LiBe⁶⁺ at a bond length of 1, 5fδ state: a lower bound for an excited state, by cutting at its nodes

An electron moves around two fixed nuclei on the z axis: A, of charge 4, at z = −0.5, and B, of charge 3, at z = 0.5. Its distances are a from A and b from B. In atomic units, without the constant Coulomb energy between A and B,
  H = −∇²/2 + V, with V = −4/a − 3/b.
Use the prolate spheroidal coordinates λ = a + b and μ = a − b, and let p = λ² − μ², so that λ ≥ 1, −1 ≤ μ ≤ 1 and V = 2μ/p − 14λ/p. The eigenfunctions with angular momentum 2 about the axis can be taken to be (x + iy)² times a function of λ times a function of μ. E is the energy of the one with one node in λ and one node in μ, named here by its united-atom limit. Numerically, E ≈ −0.977434 (computed). The task is to prove E ≥ −0.98 without a basis set.

With the factor (x + iy)² taken out, 0.5p(H + 0.98) acts as the sum of
  L = −(λ² − 1)∂²/∂λ² − 6λ∂/∂λ + 0.49λ² − 7λ and
  M = −(1 − μ²)∂²/∂μ² + 6μ∂/∂μ + μ − 0.49μ².
Let F be L's eigenvalue with one node, and G be M's with one node. If −0.98 is replaced by a higher energy, F + G falls, because p > 0, and it vanishes at E. So the claim is that F + G ≥ 0. Numerically F ≈ −5.7884 and G ≈ 5.8367, so the two lower bounds can afford to lose 0.0483 between them.

To bound an eigenvalue with n nodes, cut the range at any n points. Vanishing there is n conditions, so by the min–max principle the eigenvalue is at least the lowest of the pieces' own lowest eigenvalues, for functions that vanish at the cuts. Nothing is lost if the cuts are at the true nodes. By Barta's inequality, a piece's lowest eigenvalue is at least the infimum of w = Lφ/φ, or Mφ/φ, for any smooth φ that is positive inside it. Take φ to be exp(−S) times a factor that vanishes at the cuts, with separate coefficients in S on each piece. Each round works on one variable, and first tries moving its cuts, if any are free to move. If there are none, or that wins back too little of the loss, it adds a term instead. The terms to try are drawn at random from a short list, with some constants sized from the computed mean of λ on its outermost piece. They are judged by the total over the pieces, since moving the cuts can share out a gain. Optimized values are only computed. The losses come from the printed numbers, as does the final percentage, which is rounded up.

A hydrogen-like 5f orbital with this energy has its radial node at r ≈ 2.86. At that distance from the axis in the midplane, λ = √(1 + 4r²), so first cut at λ = 5.8.
On 1 ≤ λ ≤ 5.8, with φ = (5.8 − λ) exp(−αλ),
  w = −α²(λ² − 1) + (6α − 7)λ + 0.49λ² − 2α(λ² − 1)/(5.8 − λ) + 6λ/(5.8 − λ).
The best choice is α ≈ 0.436, for which inf w ≈ −6.63.
On λ ≥ 5.8, with φ = (λ − 5.8) exp(−αλ),
  w = −α²(λ² − 1) + (6α − 7)λ + 0.49λ² + 2α(λ² − 1)/(λ − 5.8) − 6λ/(λ − 5.8).
The best choice is α ≈ 0.596, for which inf w ≈ −6.66.

First cut μ at the node of the united atom's spherical harmonic, μ = 0.
On −1 ≤ μ ≤ 0, with φ = −μ exp(−αμ),
  w = 2α(1 − μ²)/μ + 6 − α²(1 − μ²) + (1 − 6α)μ − 0.49μ².
The best choice is α ≈ 0.000, for which inf w ≈ 4.51.
On 0 ≤ μ ≤ 1, with φ = μ exp(−αμ),
  w = 2α(1 − μ²)/μ + 6 − α²(1 − μ²) + (1 − 6α)μ − 0.49μ².
The best choice is α ≈ 0.025, for which inf w ≈ 6.36.

Round 1. The bounds lose 0.87 on F and 1.3 on G, so work on G. The lowest piece is −1 ≤ μ ≤ 0. A piece's level rises as it shrinks, so adjust the cut numerically, towards equal bounds. Rounded, the new cut is at μ = −0.042, and inf w on the pieces is 5.53 and 5.51.

Round 2. The bounds lose 0.87 on F and 0.33 on G, so work on F. An attempt to move the cut gains little. The piece whose bound is furthest below its own computed level is λ ≥ 5.8, where the best S is about 0.596λ, for which w is 6.36, −6.00, −5.85, 12.44 and 112.82 at λ = 6.1, 7.9, 11.5, 20.5 and 38.2. Try another term in S:
  term | inf w on each piece
  ln(λ) | −5.926, −5.722
  1/(10 + λ) | −6.024, −5.839
  ln(10 + λ) | −6.068, −6.197
Keep ln(λ), which has the highest total, so that S = αλ + β ln(λ).

Round 3. The bounds lose 0.14 on F and 0.33 on G, so work on G. An attempt to move the cut gains little. The piece whose bound is furthest below its own computed level is −0.042 ≤ μ ≤ 1, where the best S is about 0.1263μ, for which w is 6.00, 5.97, 5.87, 5.76 and 5.60 at μ = 0, 0.2, 0.5, 0.7 and 0.9. Try another term in S:
  term | inf w on each piece
  1/(2 + μ) | 5.8074, 5.8271
  1/(2 − μ) | 5.8193, 5.8188
  μ⁶ | 5.7413, 5.7370
  ln(2 − μ) | 5.8235, 5.8281
  ln(2 + μ) | 5.8155, 5.8325
Keep ln(2 − μ), which has the highest total, so that S = αμ + β ln(2 − μ).

Round 4. The bounds lose 0.14 on F and 0.013 on G, so work on F. The lowest piece is 1 ≤ λ ≤ 5.8. A piece's level rises as it shrinks, so adjust the cut numerically, towards equal bounds. Rounded, the new cut is at λ = 5.77, and inf w on the pieces is −5.863 and −5.872.

Round 5. The bounds lose 0.084 on F and 0.013 on G, so work on F. An attempt to move the cut gains little. The piece whose bound is furthest below its own computed level is 1 ≤ λ ≤ 5.77, where the best S is about 0.6512λ − 0.753 ln(λ), for which w is −5.723, −5.702, −5.853, −5.754 and −3.908 at λ = 1.2, 2.3, 3.4, 4.4 and 5.4. Try another term in S:
  term | inf w on each piece
  1/λ | −5.761, −5.848
  ln(1 + λ) | −5.767, −5.850
  λ³ | −5.815, −5.872
  1/(10 + λ) | −5.784, −5.848
  λ² | −5.801, −5.872
On the unbounded piece, λ² or λ³ would send w to −∞, so neither is ever used there, and the last entry in such a row is just the old bound.
Keep 1/λ, which has the highest total, so that S = αλ + β ln(λ) + γ/λ.

Round 6. The bounds lose 0.060 on F and 0.013 on G, so work on F. The lowest piece is λ ≥ 5.77. A piece's level rises as it shrinks, so adjust the cut numerically, towards equal bounds. Rounded, the new cut is at λ = 5.78305, and inf w on the pieces is −5.7890 and −5.7890.

The bounds are now about −5.7890 and 5.8235, whose sum is safely positive. So it is enough to prove F ≥ −5.8 and G ≥ 5.8. On each piece, try subsets of the terms, and keep the fewest that leave room for rounding. Round their coefficients one at a time, optimizing the rest again. With these rounded coefficients, each piece's inequality is one for a polynomial on an interval, and is proved by Bernstein subdivision:
  1 ≤ λ ≤ 5.78305: φ = (5.78305 − λ) exp(−S) with S = 0.697λ − 0.976 ln(λ) − 0.2/λ gives w ≥ −5.8
  λ ≥ 5.78305: φ = (λ − 5.78305) exp(−S) with S = 0.6999λ − 0.998 ln(λ) − 0.25/λ gives w ≥ −5.8
  −1 ≤ μ ≤ −0.042: φ = (−0.042 − μ) exp(−S) with S = 0.31μ + 0.4 ln(2 − μ) gives w ≥ 5.8
  −0.042 ≤ μ ≤ 1: φ = (0.042 + μ) exp(−S) with S = 0.2μ + 0.15 ln(2 − μ) gives w ≥ 5.8
Hence F + G ≥ 0, and E ≥ −0.98, which is within 0.27% of the computed E.